The order of levels in a well with an algebraic tail in three dimensions

(a) A particle in three dimensions has H = −∇² + V with V = −20/(1 + r²) − 10/(1 + r²)² (ħ²/2m = 1). Let E(n, ℓ) be the level with n radial nodes and angular momentum ℓ ≥ 0. Place E(1, 1) among the nodeless levels E(0, ℓ).
(b) As in (a), with V = −60/(1 + r²) − 10/(1 + r²)².

Bounds are rounded outwards (lower ones down, upper ones up). Percentages come from the rounded numbers as printed.

(a) Sector ℓ = 1. Writing ψ = rYf(r), with Y a spherical harmonic, makes f a radial function in 5 dimensions, with ∇²f = f″ + 4f′/r and weight r⁴. Put y = 1/(1 + r²) ∈ (0, 1], so that y′ = −2ry², r² = 1/y − 1 and V = −20y − 10y². Let ξ = P exp(−∫W dr) have one node. States that vanish at ξ's node form a subspace of codimension one, on which Barta's argument works on each side, so E(1, 1) ≥ inf U with U = Hξ/ξ = V + div W − W² + (2WP′ − ∇²P)/P and div W = W′ + 4W/r. W is chosen to cancel the pole, and primes mean d/dr. Take P = y − 1/2 and W = r(9y/2 − 3y²). Then
  2WP′ − ∇²P = −16y² + 38y³ − 12y⁴ = (32y² − 12y³)(y − 1/2)
  V + div W − W² = −107y/4 + 173y²/4 − 48y³ + 9y⁴
  U = −107y/4 + 301y²/4 − 60y³ + 9y⁴
  U + 47/16 = 47/16 − 107y/4 + 301y²/4 − 60y³ + 9y⁴ = (y − 1/4)²[(1 − y)(93/2 − 9y) + 7/16] + 1/256 + 3y/16 ≥ 0
so E(1, 1) ≥ −47/16 > −2.938.

Take φ = y² and the orthogonal χ = (y − 3/8)φ. Matrix elements are taken as (g, Hh) = ∫(g′h′ + Vgh). Averaging over the normalized φ², ⟨yⁿ⁺¹⟩/⟨yⁿ⟩ = (2n + 3)/(2(n + 4)), so ⟨y⟩ = 3/8, ⟨y²⟩ = 3/16, ⟨y³⟩ = 7/64 and ⟨y⁴⟩ = 9/128. Then
  (φ, Hφ) = ⟨−4y − 26y²⟩ = −3/2 − 39/8 = −51/8
  (φ, Hχ) = ⟨3y/2 + 55y²/4 − 34y³⟩ = 9/16 + 165/64 − 119/32 = −37/64
  (χ, Hχ) = ⟨−9y/16 − 213y²/32 + 83y³/2 − 46y⁴⟩ = −27/128 − 639/512 + 581/128 − 207/64 = −79/512
  ‖χ‖² = ⟨9/64 − 3y/4 + y²⟩ = 9/64 − 9/32 + 3/16 = 3/64
The Ritz values solve (E + 51/8)(E + 79/24) = 1369/192, so E(0, 1) ≤ −95/12 < −7.916 and E(1, 1) ≤ −7/4 = −1.75.

Sector ℓ = 2, where ψ = r²f(r) times a harmonic and the weight is r⁶. The state f = y^a has ⟨yⁿ⁺¹⟩/⟨yⁿ⟩ = (4a + 2n − 7)/(2(2a + n)), and kinetic energy 7a(4a − 7)/(2(2a + 1)). So ⟨H⟩ = 7a(4a − 7)/(2(2a + 1)) − 5(4a − 7)/a − 5(4a − 7)(4a − 5)/(4a(2a + 1)), which has a minimum near a = 2.76, and a = 8/3 gives E(0, 2) ≤ 308/57 − 55/8 − 935/608 = −5489/1824 < −3.009.

Sector ℓ = 3, where ψ = r³f(r) times a harmonic and the weight is r⁸. Here H ≥ inf U with U = V + div W − W² and div W = W′ + 8W/r. For W = 5ry,
  div W = 35y + 10y² and W² = 25y − 25y²
  U = 25y² − 10y
  U + 1 = 1 − 10y + 25y² = 25(y − 1/5)² ≥ 0
so E(0, 3) ≥ −1.

So E(0, 2) < E(1, 1) < E(0, 3), with −2.938 ≤ E(1, 1) ≤ −1.750, a width of 20% of its numerical height above E(0, 1). Numerically (uncertified), E(1, 1) ≈ −2.2370, E(0, 1) ≈ −8.0911, E(0, 2) ≈ −3.2381 and E(0, 3) ≈ −0.6078.

(b) Sector ℓ = 1. Writing ψ = rYf(r), with Y a spherical harmonic, makes f a radial function in 5 dimensions, with ∇²f = f″ + 4f′/r and weight r⁴. Put y = 1/(1 + r²) ∈ (0, 1], so that y′ = −2ry², r² = 1/y − 1 and V = −60y − 10y². Take P = y − 2/3 and W = 11ry/2. Then
  2WP′ − ∇²P = 30y³ − 20y² = 30y²(y − 2/3)
  V + div W − W² = 125y²/4 − 295y/4
  U = 245y²/4 − 295y/4
  U + 89/4 = 89/4 − 295y/4 + 245y²/4 = (245/4)(y − 59/98)² + 39/784 ≥ 0
so E(1, 1) ≥ −89/4 = −22.25.

Take φ = y^(7/2) and the orthogonal χ = (y − 9/14)φ. Averaging over the normalized φ², ⟨yⁿ⁺¹⟩/⟨yⁿ⟩ = (2n + 9)/(2(n + 7)), so ⟨y⟩ = 9/14, ⟨y²⟩ = 99/224, ⟨y³⟩ = 143/448 and ⟨y⁴⟩ = 429/1792. Then
  (φ, Hφ) = ⟨−11y − 59y²⟩ = −99/14 − 5841/224 = −7425/224
  (φ, Hχ) = ⟨99y/14 + 573y²/14 − 73y³⟩ = 891/196 + 56727/3136 − 10439/448 = −1045/1568
  (χ, Hχ) = ⟨−891y/196 − 5535y²/196 + 804y³/7 − 91y⁴⟩ = −8019/2744 − 547965/43904 + 28743/784 − 5577/256 = −46233/87808
  ‖χ‖² = ⟨81/196 − 9y/7 + y²⟩ = 81/196 − 81/98 + 99/224 = 45/1568
The Ritz values solve (E + 7425/224)(E + 5137/280) = 218405/14112, so E(0, 1) ≤ −8239/320 − √((16577/2240)² + 218405/14112) < −34.12 and E(1, 1) ≤ −8239/320 + √((16577/2240)² + 218405/14112) < −17.36.

Sector ℓ = 2, where ψ = r²f(r) times a harmonic and the weight is r⁶. The state f = y^a has ⟨yⁿ⁺¹⟩/⟨yⁿ⟩ = (4a + 2n − 7)/(2(2a + n)), and kinetic energy 7a(4a − 7)/(2(2a + 1)). So ⟨H⟩ = 7a(4a − 7)/(2(2a + 1)) − 15(4a − 7)/a − 5(4a − 7)(4a − 5)/(4a(2a + 1)), which has a minimum near a = 4.32, and a = 4 gives E(0, 2) ≤ 14 − 135/4 − 55/16 = −371/16 < −23.18.

Sector ℓ = 3, where ψ = r³f(r) times a harmonic and the weight is r⁸. Here H ≥ inf U with U = V + div W − W² and div W = W′ + 8W/r. For W = 8ry,
  div W = 56y + 16y² and W² = 64y − 64y²
  U = 70y² − 68y
  U + 578/35 = 578/35 − 68y + 70y² = 70(y − 17/35)² ≥ 0
so E(0, 3) ≥ −578/35 > −16.52.

So E(0, 2) < E(1, 1) < E(0, 3), with −22.25 ≤ E(1, 1) ≤ −17.36, a width of 30% of its numerical height above E(0, 1). Numerically (uncertified), E(1, 1) ≈ −18.040, E(0, 1) ≈ −34.298, E(0, 2) ≈ −23.609 and E(0, 3) ≈ −14.956.